Replacing the repulsion by a one-electron potential: a lower bound on the ground-state energy of Po⁶⁵⁺

In Po⁶⁵⁺, N = 19 electrons move around a fixed nucleus of charge Z = 84. In atomic units their nonrelativistic Hamiltonian is H = Σ h_i + Σ 1/r_ij, with h = −½∇² − Z/r and the second sum over the 171 pairs. We bound the ground-state energy E in the continuum, by a method that needs only a one-electron problem, however many electrons there are. The final bounds have been verified with all rounding errors included, and the other numbers are only computed. Proved bounds are rounded outwards, and the windows and percentages based on them come from the printed numbers. Some other working uses unrounded values, so its last digits may not match, and a number printed as zero may only be small.

The Hartree–Fock state 1s² 2s² 2p⁶ 3s² 3p⁶ 3d ²D gives E ≤ −16059.0. Let ρ be its spherically averaged density. Its repulsion, 1514.7, is the classical energy of ρ, 1706.0, less an exchange energy of 191.3, in which we include the electrons' interaction with themselves. Here it is by shells, with each pair's exchange divided equally.
shell | electrons | mean radius | mean of ρ | mean of ρ^(1/3) | exchange per electron
n = 1 | 2 | 0.0180 | 56557 | 34.3 | 29.5
n = 2 | 8 | 0.0661 | 5232 | 14.3 | 11.1
n = 3 | 9 | 0.167 | 1155 | 6.62 | 4.80

Onsager's lemma
Smear each electron into a Gaussian charge, proportional to exp(−|x − r_i|²/a²), whose width a may depend on its distance from the nucleus. Two such charges, of widths a and a′, repel by erf(r/√(a² + a′²))/r, which is less than 1/r, and each has a self-energy of 1/(√(2π) a). Now take any fixed screening charge σ. The smeared electrons minus σ have a nonnegative Coulomb energy, and expanding that gives Σ 1/r_ij ≥ Σ U(r_i) − C. Here C is the Coulomb energy of σ, and U is a smeared electron's energy in the field of σ, less its self-energy. If σ is a sum of Gaussians on the nucleus, with charges q_k and widths b_k, then
U(r) = Σ q_k erf(r/√(a² + b_k²))/r − 1/(√(2π) a), and C = Σ_jk q_j q_k/√(π(b_j² + b_k²)).
So E is at least the sum of the N lowest levels of h + U, counted with spin (an electron with no bound level left goes to the edge of the continuum), less C.

The distance of this bound from the Hartree–Fock energy has three parts. The smearing costs each electron the amount by which U falls short of the potential of σ, where the Hartree–Fock state saves only its exchange energy. The mismatch is the Coulomb energy of ρ − σ. The relaxation is how far the lowest levels of h + U lie below its mean in the Hartree–Fock orbitals.

One width for all
For σ, take one Gaussian for each shell, with that shell's charge and with b = (√π/2) times its mean radius. That makes b = 0.016, 0.059 and 0.15. In a uniform density ρ, smearing costs an electron πρa² + 1/(√(2π) a), which is least at a = 0.399ρ^(−1/3), where it is 1.5ρ^(1/3). The mean of ρ over all the electrons is 8703, which suggests a = 0.019. The true density varies within that distance, so we try some larger widths too.
a | N/(√(2π) a) | cost of smearing | bound
0.019 | 398.9 | 512.8 | −16385.3
0.029 | 261.4 | 480.7 | −16353.5
0.043 | 176.3 | 557.8 | −16432.0
The best is a = 0.029. Its distance from the Hartree–Fock energy is 480.7 − 191.3 for the smearing, plus 4.5 for the mismatch and 0.5 for the relaxation.

A width that depends on position
The cost of smearing per electron is 69.2 for n = 1, 24.7 for n = 2 and 16.1 for n = 3. With the right width everywhere, 1.5ρ^(1/3) suggests 51.4, 21.5 and 9.93, or 364 in all. The width at one radius affects U only at that radius, so the best rule is simply to maximize U at each r.
r | σ(r) | 0.399σ^(−1/3) | best a | potential of σ | best U
0.018 | 31580 | 0.013 | 0.014 | 314 | 269
0.066 | 2396 | 0.030 | 0.030 | 201 | 181
0.17 | 134 | 0.078 | 0.070 | 106 | 97.9
We compare the best a with a straight line roughly matched to it, and with a flatter and a steeper line.
width | cost of smearing | bound
a = 0.0071 + 0.17r | 434.9 | −16307.5
a = 0.0071 + 0.33r | 363.1 | −16235.5
a = 0.0071 + 0.54r | 401.2 | −16273.8
the best at each r | 360.9 | −16233.4
We use the best width from now on. The distance from the Hartree–Fock energy is 360.9 − 191.3 for the smearing, plus 4.5 for the mismatch and 0.2 for the relaxation.

Improving the screening charge, step 1
The bound is stationary in σ when σ equals the smeared density of the electrons that fill the levels of h + U. That isn't the Hartree–Fock density, since U isn't the Hartree–Fock field, and the smearing spreads the charge. So we scan for a better σ, solving again for every try. We raise and lower each Gaussian's width and charge in turn, by three different amounts, and move two different amounts of charge each way between neighbouring Gaussians. Taking each change at its best amount, we list the two best changes and two others drawn at random. We make the best change if it gains at least 0.15% of the distance from the Hartree–Fock energy, and at least one unit in the bound's last printed digit. We also compare σ with the smeared density, though the scan doesn't use that comparison.
charge within a radius | 0.019 | 0.071 | 0.18 | 0.38
of σ | 1.36 | 7.37 | 15.30 | 18.95
of the smeared electrons | 1.18 | 7.23 | 14.68 | 18.79
Of the scan's 44 tries, these four include the best.
try | gain
raise the charge of the Gaussian of width 0.016 to 2.15 | −2.15
lower the charge of the Gaussian of width 0.059 to 7.5 | 1.27
change the width 0.15 to 0.14 | −3.22
change the width 0.15 to 0.16 | 1.46
So we change the width 0.15 to 0.16. The bound is −16231.9. Its distance from the Hartree–Fock energy is 359.0 − 191.3 for the smearing, plus 4.8 for the mismatch and 0.4 for the relaxation.

Improving the screening charge, step 2
charge within a radius | 0.019 | 0.071 | 0.19 | 0.4
of σ | 1.36 | 7.26 | 15.22 | 18.95
of the smeared electrons | 1.18 | 7.24 | 15.17 | 18.86
Of the scan's 44 tries, these four include the best.
try | gain
change the width 0.016 to 0.019 | 0.73
lower the charge of the Gaussian of width 0.016 to 1.85 | 0.42
lower the charge of the Gaussian of width 0.059 to 7.5 | −0.52
lower the charge of the Gaussian of width 0.16 to 8 | −1.74
So we change the width 0.016 to 0.019. The bound is −16231.2. Its distance from the Hartree–Fock energy is 352.9 − 191.3 for the smearing, plus 10.0 for the mismatch and 0.6 for the relaxation.

Improving the screening charge, step 3
The best of the scan's 44 tries is to change the width 0.019 to 0.018. It would gain only 0.08, so we keep σ as it is.

The proof
The screening charge has q = 2 with b = 0.019, q = 8 with b = 0.059 and q = 9 with b = 0.16, so C ≤ 1612.45. For a fixed width U falls with r, so its values on a fine grid give a step function below it. Counting the nodes of the radial equation for each l (Sturm) then proves these lower bounds on the levels, and that no other level is below the last of them.
level | electrons | Hartree–Fock orbital energy | level of h + U ≥
1s | 2 | −3260.77 | −3270.26
2s | 2 | −705.40 | −707.37
2p | 6 | −687.40 | −692.30
3s | 2 | −283.65 | −285.12
3p | 6 | −275.79 | −278.82
3d | 1 | −265.47 | −268.03
These sum to −14620.25 over the electrons. So −16232.7 ≤ E ≤ −16059.0. The window of 173.7 is 1.1% of the energy, and 0.91 times the exchange energy. The grid and the rounding account for 1.5 of it.

A second case, with the same method and notation
In At⁴⁴⁺, N = 41 electrons move around a fixed nucleus of charge Z = 85. In atomic units their nonrelativistic Hamiltonian is H = Σ h_i + Σ 1/r_ij, with h = −½∇² − Z/r and the second sum over the 820 pairs. We bound the ground-state energy E in the continuum, by a method that needs only a one-electron problem, however many electrons there are.

The Hartree–Fock state 1s² 2s² 2p⁶ 3s² 3p⁶ 3d¹⁰ 4s² 4p⁶ 4d⁵ ⁶S gives E ≤ −19995.1. Let ρ be its spherically averaged density. Its repulsion, 4147.0, is the classical energy of ρ, 4445.8, less an exchange energy of 298.8, in which we include the electrons' interaction with themselves. Here it is by shells, with each pair's exchange divided equally.
shell | electrons | mean radius | mean of ρ | mean of ρ^(1/3) | exchange per electron
n = 1 | 2 | 0.0178 | 58877 | 34.8 | 29.9
n = 2 | 8 | 0.0660 | 5791 | 15.4 | 12.3
n = 3 | 18 | 0.164 | 1018 | 7.90 | 5.82
n = 4 | 13 | 0.359 | 325 | 3.84 | 2.75

One width for all
For σ, take one Gaussian for each shell, with that shell's charge and with b = (√π/2) times its mean radius. That makes b = 0.016, 0.058, 0.15 and 0.32. The mean of ρ over all the electrons is 4552, which suggests a = 0.024. The true density varies within that distance, so we try some larger widths too.
a | N/(√(2π) a) | cost of smearing | bound
0.024 | 681.5 | 879.3 | −20581.1
0.036 | 454.4 | 825.6 | −20528.2
0.053 | 308.6 | 957.9 | −20664.8
The best is a = 0.036. Its distance from the Hartree–Fock energy is 825.6 − 298.8 for the smearing, plus 4.7 for the mismatch and 1.6 for the relaxation.

A width that depends on position
The cost of smearing per electron is 85.0 for n = 1, 29.2 for n = 2, 14.7 for n = 3 and 12.1 for n = 4. With the right width everywhere, 1.5ρ^(1/3) suggests 52.2, 23.1, 11.9 and 5.76, or 578 in all.
r | σ(r) | 0.399σ^(−1/3) | best a | potential of σ | best U
0.018 | 32436 | 0.013 | 0.013 | 430 | 384
0.066 | 2875 | 0.028 | 0.028 | 311 | 290
0.16 | 366 | 0.056 | 0.054 | 203 | 192
0.36 | 23.1 | 0.14 | 0.12 | 110 | 105
We compare the best a with a straight line roughly matched to it, and with a flatter and a steeper line.
width | cost of smearing | bound
a = 0.0071 + 0.14r | 733.9 | −20436.4
a = 0.0071 + 0.29r | 578.9 | −20280.7
a = 0.0071 + 0.46r | 641.6 | −20343.8
the best at each r | 574.8 | −20276.6
We use the best width from now on. The distance from the Hartree–Fock energy is 574.8 − 298.8 for the smearing, plus 4.7 for the mismatch and 0.8 for the relaxation.

Improving the screening charge, step 1
charge within a radius | 0.019 | 0.07 | 0.18 | 0.38 | 0.8
of σ | 1.39 | 8.07 | 22.05 | 35.45 | 40.92
of the smeared electrons | 1.21 | 8.03 | 22.12 | 34.58 | 40.82
Of the scan's 60 tries, these four include the best.
try | gain
change the width 0.016 to 0.019 | 0.71
lower the charge of the Gaussian of width 0.016 to 1.85 | 0.61
move a charge of 2 from the width 0.15 to the width 0.058 | −12.71
change the width 0.32 to 0.35 | 0.70
So we change the width 0.016 to 0.019. The bound is −20275.9. Its distance from the Hartree–Fock energy is 568.8 − 298.8 for the smearing, plus 9.9 for the mismatch and 0.9 for the relaxation.

Improving the screening charge, step 2
charge within a radius | 0.023 | 0.07 | 0.18 | 0.38 | 0.8
of σ | 1.59 | 8.07 | 22.05 | 35.45 | 40.92
of the smeared electrons | 1.62 | 8.05 | 22.13 | 34.58 | 40.82
Of the scan's 60 tries, these four include the best.
try | gain
change the width 0.019 to 0.018 | 0.09
raise the charge of the Gaussian of width 0.019 to 2.15 | −0.66
raise the charge of the Gaussian of width 0.058 to 8.5 | −3.36
change the width 0.32 to 0.35 | 0.67
So we change the width 0.32 to 0.35. The bound is −20275.2. Its distance from the Hartree–Fock energy is 566.3 − 298.8 for the smearing, plus 11.0 for the mismatch and 1.6 for the relaxation.

Improving the screening charge, step 3
The best of the scan's 60 tries is to change the width 0.019 to 0.018. It would gain only 0.10, so we keep σ as it is.

The proof
The screening charge has q = 2 with b = 0.019, q = 8 with b = 0.058, q = 18 with b = 0.15 and q = 13 with b = 0.35, so C ≤ 4261.25. For a fixed width U falls with r, so its values on a fine grid give a step function below it. Counting the nodes of the radial equation for each l (Sturm) then proves these lower bounds on the levels, and that no other level is below the last of them.
level | electrons | Hartree–Fock orbital energy | level of h + U ≥
1s | 2 | −3228.45 | −3239.43
2s | 2 | −617.82 | −621.67
2p | 6 | −597.91 | −604.30
3s | 2 | −207.23 | −209.55
3p | 6 | −197.86 | −201.20
3d | 10 | −180.74 | −185.36
4s | 2 | −95.69 | −97.38
4p | 6 | −91.21 | −93.54
4d | 5 | −84.12 | −86.52
These sum to −16016.50 over the electrons. So −20277.8 ≤ E ≤ −19995.1. The window of 282.7 is 1.4% of the energy, and 0.95 times the exchange energy. The grid and the rounding account for 2.6 of it.

A third case, with the same method and notation
In At¹⁶⁺, N = 69 electrons move around a fixed nucleus of charge Z = 85. In atomic units their nonrelativistic Hamiltonian is H = Σ h_i + Σ 1/r_ij, with h = −½∇² − Z/r and the second sum over the 2346 pairs. We bound the ground-state energy E in the continuum, by a method that needs only a one-electron problem, however many electrons there are.

The Hartree–Fock state 1s² 2s² 2p⁶ 3s² 3p⁶ 3d¹⁰ 4s² 4p⁶ 4d¹⁰ 4f¹⁴ 5s² 5p⁶ 5d ²D gives E ≤ −21184.0. Let ρ be its spherically averaged density. Its repulsion, 7177.3, is the classical energy of ρ, 7546.1, less an exchange energy of 368.8, in which we include the electrons' interaction with themselves. Here it is by shells, with each pair's exchange divided equally.
shell | electrons | mean radius | mean of ρ | mean of ρ^(1/3) | exchange per electron
n = 1 | 2 | 0.0178 | 58801 | 34.8 | 29.9
n = 2 | 8 | 0.0660 | 5793 | 15.5 | 12.3
n = 3 | 18 | 0.166 | 1025 | 8.12 | 6.10
n = 4 | 32 | 0.404 | 177 | 3.95 | 2.83
n = 5 | 9 | 0.864 | 72.7 | 1.63 | 1.11

One width for all
For σ, take one Gaussian for each shell, with that shell's charge and with b = (√π/2) times its mean radius. That makes b = 0.016, 0.059, 0.15, 0.36 and 0.77. The mean of ρ over all the electrons is 2735, which suggests a = 0.029. The true density varies within that distance, so we try some larger widths too.
a | N/(√(2π) a) | cost of smearing | bound
0.029 | 949.2 | 1221.7 | −22046.5
0.043 | 640.2 | 1136.4 | −21961.8
0.063 | 436.9 | 1291.9 | −22122.9
The best is a = 0.043. Its distance from the Hartree–Fock energy is 1136.4 − 368.8 for the smearing, plus 5.1 for the mismatch and 5.0 for the relaxation.

A width that depends on position
The cost of smearing per electron is 97.3 for n = 1, 33.8 for n = 2, 14.4 for n = 3, 10.2 for n = 4 and 9.58 for n = 5. With the right width everywhere, 1.5ρ^(1/3) suggests 52.2, 23.2, 12.2, 5.92 and 2.44, or 720 in all.
r | σ(r) | 0.399σ^(−1/3) | best a | potential of σ | best U
0.018 | 32178 | 0.013 | 0.014 | 495 | 449
0.066 | 2913 | 0.028 | 0.028 | 377 | 356
0.17 | 369 | 0.056 | 0.055 | 259 | 249
0.4 | 39.3 | 0.12 | 0.11 | 153 | 148
0.86 | 1.43 | 0.35 | 0.28 | 79.0 | 77.1
We compare the best a with a straight line roughly matched to it, and with a flatter and a steeper line.
width | cost of smearing | bound
a = 0.0071 + 0.13r | 942.8 | −21765.8
a = 0.0071 + 0.26r | 729.7 | −21550.9
a = 0.0071 + 0.42r | 803.3 | −21625.3
the best at each r | 719.3 | −21540.5
We use the best width from now on. The distance from the Hartree–Fock energy is 719.3 − 368.8 for the smearing, plus 5.1 for the mismatch and 0.7 for the relaxation.

Improving the screening charge, step 1
charge within a radius | 0.019 | 0.071 | 0.18 | 0.43 | 0.92 | 1.9
of σ | 1.38 | 8.18 | 23.29 | 47.69 | 65.13 | 68.94
of the smeared electrons | 1.21 | 8.17 | 23.04 | 47.46 | 64.65 | 68.89
Of the scan's 76 tries, these four include the best.
try | gain
change the width 0.016 to 0.019 | 0.63
lower the charge of the Gaussian of width 0.016 to 1.85 | 0.70
lower the charge of the Gaussian of width 0.059 to 7.5 | 0.02
move a charge of 2 from the width 0.15 to the width 0.059 | −13.53
So we lower the charge of the Gaussian of width 0.016 to 1.85. The bound is −21539.8. Its distance from the Hartree–Fock energy is 716.2 − 368.8 for the smearing, plus 6.9 for the mismatch and 1.3 for the relaxation.

Improving the screening charge, step 2
The best of the scan's 76 tries is to change the width 0.016 to 0.017. It would gain only 0.20, so we keep σ as it is.

The proof
The screening charge has q = 1.85 with b = 0.016, q = 8 with b = 0.059, q = 18 with b = 0.15, q = 32 with b = 0.36 and q = 9 with b = 0.77, so C ≤ 7475.56. For a fixed width U falls with r, so its values on a fine grid give a step function below it. Counting the nodes of the radial equation for each l (Sturm) then proves these lower bounds on the levels, and that no other level is below the last of them.
level | electrons | Hartree–Fock orbital energy | level of h + U ≥
1s | 2 | −3164.69 | −3170.07
2s | 2 | −554.02 | −553.80
2p | 6 | −534.08 | −536.76
3s | 2 | −145.82 | −144.89
3p | 6 | −136.24 | −136.18
3d | 10 | −118.60 | −119.27
4s | 2 | −44.02 | −43.89
4p | 6 | −39.68 | −39.90
4d | 10 | −31.67 | −32.33
4f | 14 | −20.74 | −21.82
5s | 2 | −16.93 | −17.47
5p | 6 | −15.09 | −15.89
5d | 1 | −12.29 | −13.05
These sum to −14067.15 over the electrons. So −21542.8 ≤ E ≤ −21184.0. The window of 358.8 is 1.7% of the energy, and 0.97 times the exchange energy. The grid and the rounding account for 3.0 of it.

A fourth case, with the same method and notation
In Po²⁺, N = 82 electrons move around a fixed nucleus of charge Z = 84. In atomic units their nonrelativistic Hamiltonian is H = Σ h_i + Σ 1/r_ij, with h = −½∇² − Z/r and the second sum over the 3321 pairs. We bound the ground-state energy E in the continuum, by a method that needs only a one-electron problem, however many electrons there are.

The Hartree–Fock state 1s² 2s² 2p⁶ 3s² 3p⁶ 3d¹⁰ 4s² 4p⁶ 4d¹⁰ 4f¹⁴ 5s² 5p⁶ 5d¹⁰ 6s² 6p² ³P gives E ≤ −20675.5. Let ρ be its spherically averaged density. Its repulsion, 7774.2, is the classical energy of ρ, 8147.0, less an exchange energy of 372.8, in which we include the electrons' interaction with themselves. Here it is by shells, with each pair's exchange divided equally.
shell | electrons | mean radius | mean of ρ | mean of ρ^(1/3) | exchange per electron
n = 1 | 2 | 0.0180 | 56694 | 34.4 | 29.5
n = 2 | 8 | 0.0669 | 5577 | 15.3 | 12.2
n = 3 | 18 | 0.169 | 982 | 8.00 | 6.01
n = 4 | 32 | 0.416 | 166 | 3.85 | 2.77
n = 5 | 18 | 1.06 | 38.7 | 1.44 | 1.02
n = 6 | 4 | 2.41 | 8.83 | 0.454 | 0.316

One width for all
For σ, take one Gaussian for each shell, with that shell's charge and with b = (√π/2) times its mean radius. That makes b = 0.016, 0.059, 0.15, 0.37, 0.94 and 2.1. The mean of ρ over all the electrons is 2216, which suggests a = 0.031. The true density varies within that distance, so we try some larger widths too.
a | N/(√(2π) a) | cost of smearing | bound
0.031 | 1055.3 | 1352.2 | −21666.8
0.046 | 711.2 | 1249.1 | −21563.7
0.067 | 488.3 | 1401.4 | −21721.5
The best is a = 0.046. Its distance from the Hartree–Fock energy is 1249.1 − 372.8 for the smearing, plus 4.7 for the mismatch and 7.1 for the relaxation.

A width that depends on position
The cost of smearing per electron is 102 for n = 1, 35.5 for n = 2, 14.3 for n = 3, 9.64 for n = 4, 8.88 for n = 5 and 8.71 for n = 6. With the right width everywhere, 1.5ρ^(1/3) suggests 51.5, 22.9, 12.0, 5.78, 2.16 and 0.681, or 729 in all.
r | σ(r) | 0.399σ^(−1/3) | best a | potential of σ | best U
0.018 | 32169 | 0.013 | 0.014 | 503 | 457
0.067 | 2825 | 0.028 | 0.028 | 383 | 362
0.17 | 363 | 0.056 | 0.055 | 268 | 257
0.42 | 34.9 | 0.12 | 0.12 | 157 | 152
1.1 | 1.06 | 0.39 | 0.35 | 71.3 | 69.7
2.4 | 0.0268 | 1.3 | 0.90 | 34.0 | 33.4
We compare the best a with a straight line roughly matched to it, and with a flatter and a steeper line.
width | cost of smearing | bound
a = 0.0071 + 0.16r | 869.9 | −21179.3
a = 0.0071 + 0.31r | 735.7 | −21043.8
a = 0.0071 + 0.5r | 941.8 | −21253.7
the best at each r | 729.5 | −21037.7
We use the best width from now on. The distance from the Hartree–Fock energy is 729.5 − 372.8 for the smearing, plus 4.7 for the mismatch and 0.6 for the relaxation.

Improving the screening charge, step 1
charge within a radius | 0.019 | 0.071 | 0.18 | 0.44 | 1.1 | 2.5 | 5.2
of σ | 1.38 | 8.17 | 23.11 | 47.83 | 70.55 | 80.28 | 81.97
of the smeared electrons | 1.18 | 8.03 | 22.69 | 47.64 | 70.61 | 80.28 | 81.95
Of the scan's 92 tries, these four include the best.
try | gain
change the width 0.016 to 0.019 | 0.99
lower the charge of the Gaussian of width 0.016 to 1.7 | 1.25
raise the charge of the Gaussian of width 0.059 to 8.5 | −5.95
raise the charge of the Gaussian of width 2.1 to 4.35 | −0.04
So we lower the charge of the Gaussian of width 0.016 to 1.7. The bound is −21036.4. Its distance from the Hartree–Fock energy is 723.3 − 372.8 for the smearing, plus 8.3 for the mismatch and 2.1 for the relaxation.

Improving the screening charge, step 2
The best of the scan's 92 tries is to change the width 0.059 to 0.055. It would gain only 0.12, so we keep σ as it is.

The proof
The screening charge has q = 1.7 with b = 0.016, q = 8 with b = 0.059, q = 18 with b = 0.15, q = 32 with b = 0.37, q = 18 with b = 0.94 and q = 4 with b = 2.1, so C ≤ 8062.99. For a fixed width U falls with r, so its values on a fine grid give a step function below it. Counting the nodes of the radial equation for each l (Sturm) then proves these lower bounds on the levels, and that no other level is below the last of them.
level | electrons | Hartree–Fock orbital energy | level of h + U ≥
1s | 2 | −3076.58 | −3084.57
2s | 2 | −527.98 | −528.23
2p | 6 | −508.31 | −511.59
3s | 2 | −130.33 | −129.61
3p | 6 | −120.90 | −121.06
3d | 10 | −103.52 | −104.35
4s | 2 | −31.66 | −31.47
4p | 6 | −27.42 | −27.56
4d | 10 | −19.62 | −20.14
4f | 14 | −8.94 | −9.94
5s | 2 | −6.62 | −6.90
5p | 6 | −5.05 | −5.49
5d | 10 | −2.41 | −3.05
6s | 2 | −1.22 | −1.62
6p | 2 | −0.93 | −1.24
These sum to −12976.04 over the electrons. So −21039.1 ≤ E ≤ −20675.5. The window of 363.6 is 1.8% of the energy, and 0.98 times the exchange energy. The grid and the rounding account for 2.7 of it.